Weighted clusters for the spin-1 Heisenberg model on the J₁–J₂–J₃ honeycomb lattice, J = (1, 0.8, 0.3)

Spins 1 sit on the infinite J₁–J₂–J₃ honeycomb lattice. Its 2D cell has two sites (A1, A2), and A2(−1,0) is A2 shifted by (−1,0) cells. Each cell's twelve bonds form three symmetry classes:
class 1, J₁ = 1: A1–A2, A1–A2(−1,0), A1–A2(0,−1) (first neighbours, making a connected net)
class 2, J₂ = 0.8: A1–A1(1,0), A1–A1(0,1), A1–A1(1,−1), A2–A2(1,0), A2–A2(0,1), A2–A2(1,−1) (second neighbours, making separate nets)
class 3, J₃ = 0.3: A1–A2(1,−1), A1–A2(−1,1), A1–A2(−1,−1) (third neighbours, making separate nets)
H = Σ J Sᵢ·Sⱼ counts each bond once, with ħ = 1. Bound the ground-state energy per site, e.

Bounds are rounded outwards (lower ones down, upper ones up), and a tiny safety margin can shift even round values. Unless stated otherwise, gaps and percentages come from the printed numbers.

Let c₁, c₂, c₃ be the means of ⟨S·S⟩ over each class. Then e = 1.5 c₁ + 2.4 c₂ + 0.45 c₃. Adding angular momenta shows 3c₂ ≥ −3 on a triangle (A1, A1(1,0), A1(1,−1)), 3c₁ + 3c₂ ≥ −4 on a tetrahedron (A1, A2, A1(1,0), A1(0,1)) and 6c₁ + 6c₂ + 3c₃ ≥ −6 on a 6-site simplex (A1, A2, A1(1,0), A2(0,−1), A1(1,−1), A2(1,−1)). Multiplying by 0.3, 0.2 and 0.15 and summing gives e ≥ −2.6000.

Any state bounds e from above. These repeat a unit along the given cell vectors, perhaps with commuting or disjoint gates on top, so that interval arithmetic can evaluate them on the infinite lattice.
optimized unit | repeated by | e ≤
20 unentangled spins | (5,−5) (1,1) | −1.2399
14 spins with 84 commuting gates exp(−iθSᶻSᶻ), one a bond, in local axes | (3,−4) (1,1) | −1.4812
two 10-site clusters | (5,−5) (1,1) | −1.4090
two 10-site clusters joined by six 3-site and one 2-site gate | (5,−5) (1,1) | −1.4884

For Anderson's cluster bound, spread one cell's total couplings, 3 for c₁, 4.8 for c₂ and 0.9 for c₃, over the matching terms in a cluster, to make an operator W. Averaged over its symmetry copies, ⟨W⟩ = 2e in the ground state, so e ≥ λ/2 for its lowest eigenvalue λ. The weights can be tuned, and other terms added with weights that cancel over equivalent places, since neither changes that average. These are six of 49 clusters tried with tuned weights, each the best trade-off of bound and simplicity in its size range, except III, picked as a weaker contrast:
I, A1 with three of its twelve neighbours: A1, A2(−1,−1), A2(−1,0), A2(0,−1)
II, A1 with four of its twelve neighbours: A1, A2, A2(−1,0), A2(0,−1), A2(−1,−1)
III, a 6-site simplex: A1, A2, A1(1,0), A2(0,−1), A1(1,−1), A2(1,−1)
IV, a 5-site simplex with two of its 19 neighbours: A1, A2, A1(1,0), A2(0,−1), A2(1,−1), A2(1,0), A2(−1,0)
V, a triangle with five of its 16 neighbours: A1, A2, A1(1,0), A1(0,1), A2(0,1), A2(−1,1), A2(1,0), A2(−1,0)
VI, A1 with nine of its twelve neighbours: A1, A2, A2(−1,0), A2(0,−1), A1(1,0), A1(−1,0), A1(0,1), A1(0,−1), A1(1,−1), A1(−1,1)

The table has certified lower bounds on e, with the number of free weights in brackets. The gap is from a row's best bound to the best trial state's energy, relative to that energy's magnitude, 1.4884.
cluster | sites | bonds by class | equal weights | tuned weights | added pair terms | added four-site terms | gap | seconds
I | 4 | 2+3+1 | −3.4001 | −2.9001 (1) | −2.9001 (2) | none free | 95% | <0.1
II | 5 | 3+5+1 | −2.8971 | −2.5030 (3) | −2.5010 (6) | −2.4968 (7) | 68% | 0.2
III | 6 | 6+6+3 | −2.5476 | none free | none free | none free | 71% | 0.1
IV | 7 | 6+8+2 | −2.7838 | −2.0975 (6) | −2.0828 (12) | −2.0813 (19) | 40% | 0.7
V | 8 | 7+10+4 | −2.3997 | −2.0142 (9) | −2.0097 (20) | −1.9862 (53) | 33% | 3
VI | 10 | 9+15+6 | −2.1937 | −1.8491 (4) | −1.8417 (8) | not run | 24% | 30
On VI, tuned weights close 49% of the gap from −2.1937 and added pair terms 1.0%. The 5 sites of II beat the 6 of III by 0.0508.

Number the sites of VI from 1 to 10. Each row's terms share its weight evenly.
for | terms | equal weight | mean in a ground state of that W | tuned weight
c₁ | 1–2, 1–3, 1–4 | 1 | −0.065 | 1.68
c₁ | 2–5, 2–7, 3–6, 3–10, 4–8, 4–9 | 2 | −0.337 | 1.32
c₂ | 1–5, 1–6, 1–7, 1–8, 1–9, 1–10 | 1.92 | −0.301 | 3.24
c₂ | 2–3, 2–4, 3–4 | 0.96 | −0.890 | 0.4
c₂ | 5–7, 6–10, 8–9 | 0.96 | −1.120 | 0.53
c₂ | 5–9, 6–8, 7–10 | 0.96 | −1.263 | 0.63
c₃ | 2–9, 2–10, 3–7, 3–8, 4–5, 4–6 | 0.9 | 0.079 | 0.9
Equal weights let c₂ be −1.263 on 5–9 but −0.301 on the equivalent 1–5. Tuning gives these two terms the weights 0.21 and 0.54, and both means become −0.568 in a mixture of the tuned W's lowest states. For total Sᶻ = 1, 2, 3, 4, 5, W's lowest levels are −3.6998, −3.6998, −3.6998, −3.5733, −3.3167, and no other sector goes below the least of them. With these rounded weights, interval Cholesky factorization proves W ≥ −3.6999, so e ≥ −1.8500. The table's −1.8491 comes from a separate certificate, with the weights tuned to seven decimals.

That optimum still tells apart operators that the lattice makes equivalent. Added terms equalize the sets (a) and (b) in turn.
set | added terms | mean just before its turn | weight
(a) | (S·S)² on 1–2, 1–3, 1–4 | 1.607 | 0.056
(a) | (S·S)² on 2–5, 2–7, 3–6, 3–10, 4–8, 4–9 | 1.290 | −0.056
(b) | (S·S)² on 1–5, 1–6, 1–7, 1–8, 1–9, 1–10 | 1.620 | 0.011
(b) | (S·S)² on 2–3, 2–4, 3–4 | 1.338 | −0.009
(b) | (S·S)² on 5–7, 6–10, 8–9 | 1.561 | −0.014
(b) | (S·S)² on 5–9, 6–8, 7–10 | 1.628 | 0.012
The seven earlier weights are now 1.695, 1.305, 3.24, 0.373, 0.534, 0.653, 0.9. With this rounding, W ≥ −3.6834, so e ≥ −1.8417, a gain of 0.0083. With unrounded weights, the two steps bring 83% and 17% of the gain.

So −1.8417 ≤ e ≤ −1.4884, which is 0.2485 to 0.6018 below the unentangled state's −1.2399.
uncertified mean | optimum of cluster VI | best trial state | difference × coefficient in e
c₁ | −0.3031 | −0.2733 | 0.0447
c₂ | −0.5694 | −0.4894 | 0.1920
c₃ | −0.0453 | 0.2139 | 0.1166
The last column adds up to 0.3533, which is cluster VI's gap.

Retuning cluster V, without added terms, at other values of J₃ gives these bounds, beside its uncertified means:
J₃ | e ≥ | c₁ | c₂ | c₃
−0.3 | −2.4812 | −0.49 | −0.58 | 0.82
−0.1 | −2.2563 | −0.46 | −0.61 | 0.67
0.1 | −2.0903 | −0.40 | −0.65 | 0.43
0.5 | −2.1334 | 0.01 | −0.67 | −0.73
0.7 | −2.3838 | 0.13 | −0.65 | −0.96
1.1 | −3.0700 | 0.26 | −0.56 | −1.29
Used as a trial state at another J₃, the original ground state has energy e + (1.5 c₃)(J₃ − 0.3), which can't be below that row's bound. Since e ≤ −1.4884, J₃ = 1.1 gives c₃ ≥ (−3.0700 + 1.4884)/1.2 ≥ −1.318.